Onsager's bound for 120 ions in a quartic trap

120 classical point ions move in three dimensions, each of charge q = 1. A pair at distance r has the energy qq′/r, and the trap gives each particle ρ⁴/4 − 4ρ²/2, where ρ is its distance from the centre. Enclose the lowest energy E₀.

Bounds are rounded outwards (lower ones down, upper ones up). Gaps come from the printed bounds.

Onsager's idea is to smear each charge over a ball of radius a. By Newton's theorem that can only lower the repulsions, and it adds the self-energy 3q²/(5a). The result is a charged fluid, whose energy is convex in its density, so it can't lie below the fluid's equilibrium.

Averaging over the ball takes ρ² to ρ² + (3/5)a² and ρ⁴ to ρ⁴ + 2a²ρ² + (3/7)a⁴. With a = 0.51 (the best in a scan by steps of 0.01), a ball in the well W = ρ⁴/4 − 4.2601ρ²/2 thus has the true trap energy minus 0.32517. In equilibrium Gauss's law puts the charge y = ρ²W′ = ρ⁵ − 4.2601ρ³ within ρ, so the fluid runs from ρ = 2.064 to R = 2.97186, where y = 120. Its energy ∫ (y/ρ + W) dy is the rise of 0.694444ρ⁹ − 6.84659ρ⁷ + 16.3336ρ⁵ between them, which is 2334.68 with the unrounded edges and coefficients. Correcting 120 trap energies, and removing 120 self-energies of 1.1765, gives E₀ ≥ 2232.52. These other radii do worse:
a | coefficient of ρ²/2 | inner edge | outer edge | self-energy | lower bound
0.21 | −4.0441 | 2.011 | 2.951 | 2.8571 | 2089.2
0.31 | −4.0961 | 2.024 | 2.956 | 1.9355 | 2185.7
0.41 | −4.1681 | 2.042 | 2.963 | 1.4634 | 2222.9
0.61 | −4.3721 | 2.091 | 2.982 | 0.9836 | 2225.4
0.71 | −4.5041 | 2.122 | 2.995 | 0.8451 | 2206.6
0.91 | −4.8281 | 2.197 | 3.026 | 0.6593 | 2142.4

The best of 300 numerical descents gives 2232.52 ≤ E₀ ≤ 2237.09. Its particles lie at these ρ:
fluid | crystal | 2a | median distance to the nearest particle
2.06–2.97 | 120 at 2.63–2.64 | 1.02 | 0.86

Overlapping balls account for 5.9% of the gap (uncertified, from unrounded values): 339 pairs within 1.02, the closest at 0.84. The rest is the smeared crystal's energy above the fluid's. Relative to the correlation energy, 207.0, by which the crystal undercuts the 2444.13 of a fluid in the true trap, the gap is 2.2%.